A donor in an anisotropic sheet and a parabolic channel

The masses along x and y are 1 and 5. In effective atomic units H = ½p_x² + 0.1p_y² + 0.00625y² − 1/r. Enclose E, the lowest level with odd parity under x → −x and even parity under y → −y, in the 2D continuum.

Bounds are rounded outwards (lower ones down, upper ones up). Gaps and percentages come from the printed numbers.

Without the attraction the spectrum starts at E₀ = 0.025, the zero-point energy of the well.

Lowering every inverse mass to 0.2 and dropping the harmonic term leaves a Coulomb level with n = 3/2, so E ≥ −1/(2·0.2·1.5²) ≥ −1.1112. The kinetic energy contains 0.1(p_x² + p_y²) and 0.4p_x². Each can take part of the charge, as a Coulomb problem in 2 and 1 dimensions with n ≥ 3/2 and 1. Shares in the ratio 0.45 : 0.8 give E ≥ −1/2.5 ≥ −0.4000. From above, the trial function r e^(−λr) with n, abs(m) = 3/2, 1 has ⟨H⟩ = 0.4λ² − (2/3)λ + 0.0078125/λ², and λ = 0.86 gives E ≤ −0.2669.

To prove E ≥ ε, show that H − ε has no negative eigenvalue. For a share t of the kinetic energy, write H − ε = [t(p² + λ²)/2 − 1/r] + W. The bracket is diagonal in the Sturmians, which are Coulomb functions with the common exponent λ and ⟨1/r⟩ = 1. Its entries are tλn − 1, with n = radial nodes + |m| + ½, so only the first few are negative. W is a sum of squares ‖Xψ‖². Projecting each Xψ on a few Sturmians can only lower it, and leaves a finite matrix (Bazley–Fox).

Take t = 0.2, λ = 1.85 and ε = −0.3423, so that W = 0.4p_x² + 0.00625y² + 0.00005. Drop the last term, which is positive. Let c₁ to c₈ be ψ's coefficients on (n, abs(m)) = (3/2, 1), (5/2, 1), (7/2, 1), (7/2, 3), (9/2, 1), (9/2, 3), (11/2, 1), (11/2, 3). The bracket is nonnegative on all others, and on these it gives
  −0.445c₁² − 0.075c₂² + 0.295c₃² + 0.295c₄² + 0.665c₅² + 0.665c₆² + 1.035c₇² + 1.035c₈².
Projected on n ≤ 7/2, the term in p_x² adds
  0.8140(c₁ + (10√3/33)c₂ − (7√6/132)c₃ − (7√10/44)c₄ − (√10/44)c₅ − (√70/44)c₆)²
  + 1.009(c₂ + (3√2/8)c₃ + (√30/120)c₄ − (√30/40)c₅ − (√210/40)c₆)²
  + 1.041(c₃ + (√15/45)c₄ + (√15/5)c₅ + (√105/45)c₆)²
  + 0.4317(c₄ + (√7/7)c₆)²
  + 0.3700(c₅)²
  + 0.3700(c₆)².
The term in y² adds
  0.001851(c₁ − √3 c₂ + (√6/2)c₃ − (7√10/10)c₄ − (√10/10)c₅ + (√70/10)c₆)²
  + 0.003702(c₂ − (3√2/2)c₃ + (7√30/30)c₄ + (3√30/10)c₅ − (√210/6)c₆ − (√5/5)c₇ + (√210/15)c₈)².
The sum has the diagonal 0.371, 1.17, 1.65, 0.958, 1.69, 1.34, 1.04, 1.04. Eliminating c₈ down to c₁ gives the pivots 1.04, 1.04, 1.34, 1.65, 0.916, 1.33, 0.779, 0.030. With no negative pivots, E ≥ −0.3423.

Now every square is projected on n ≤ N + 1 and abs(m) ≤ max abs(m) + 1. The upper bound is Rayleigh–Ritz's on n ≤ N, with its own λ, and both are checked in interval arithmetic.
N | max abs(m) | functions | λ | t | lower | upper | gap/binding | seconds, given λ
3/2 | 1 | 1 | 1.8 | 0.2 | −0.345 | −0.266 | 0.24 | 0.08
5/2 | 2 | 2 | 1.4 | 0.19 | −0.324 | −0.267 | 0.17 | 0.08
7/2 | 3 | 4 | 1.7 | 0.2 | −0.3094 | −0.2985 | 0.033 | 0.08
11/2 | 5 | 9 | 1.7 | 0.19 | −0.30578 | −0.3039 | 0.0057 | 0.08
15/2 | 7 | 16 | 2 | 0.15 | −0.30523 | −0.30487 | 0.0011 | 0.08
21/2 | 10 | 30 | 2 | 0.15 | −0.305112 | −0.305037 | 2.3e-4 | 0.09
29/2 | 14 | 56 | 2.5 | 0.1 | −0.3050806 | −0.3050729 | 2.3e-5 | 0.1
41/2 | 18 | 108 | 3 | 0.071 | −0.30507689 | −0.30507616 | 2.2e-6 | 0.2
57/2 | 22 | 198 | 4 | 0.04 | −0.305076460 | −0.305076369 | 2.8e-7 | 0.3
The binding energy obeys 0.330076369 ≤ E₀ − E ≤ 0.330076460, and relative gaps use its lower end. The earlier lower bounds fall short of the best upper one by 244% (heaviest mass), 29% (split charge) and 11% (the worked projection).

At N = 29/2 and ε = −0.3050806, W = 0.45p_x² + 0.05|p_y − 0.25iy|² + 0.003125y² + 0.0050806. Without the term in p_x², the bound is −1.9; without |p_y − 0.25iy|², the bound is −0.329; without y², the bound is −0.3069.

Keeping only the lowest angular momenta, at N = 29/2 and the same λ, with t searched afresh:
max abs(m) | its weight in ψ at N = 57/2 (uncertified) | lower | upper
1 | 0.8990 | −0.328 | −0.267
3 | 0.0908 | −0.3084 | −0.2993
5 | 0.0091 | −0.30547 | −0.30427
7 | 9.4e-4 | −0.305128 | −0.30496
9 | 1.0e-4 | −0.3050862 | −0.305060

The best Ritz function's moments (uncertified), with the first trial's in brackets, are ⟨1/r⟩ ≈ 0.624 (0.573), ⟨x²⟩ ≈ 5.42 (5.07), ⟨y²⟩ ≈ 0.541 (1.69), ⟨p_x²⟩ ≈ 0.524 (0.555) and ⟨p_y²⟩ ≈ 0.530 (0.185).

Other levels, bounded the same way:
sector | level | lower | upper | level − E ≥ | ≤
even in x, even in y | 1 | −4.2031 | −4.1979 | −3.8981 | −3.8928

Varying the coefficient of y²:
coefficient of y² | E₀ | binding at least | at most
0.001 | 0.01 | 0.31801 | 0.31802
0.004 | 0.02 | 0.32630 | 0.32632
0.00625 | 0.025 | 0.33007 | 0.33008
0.016 | 0.04 | 0.34006 | 0.34007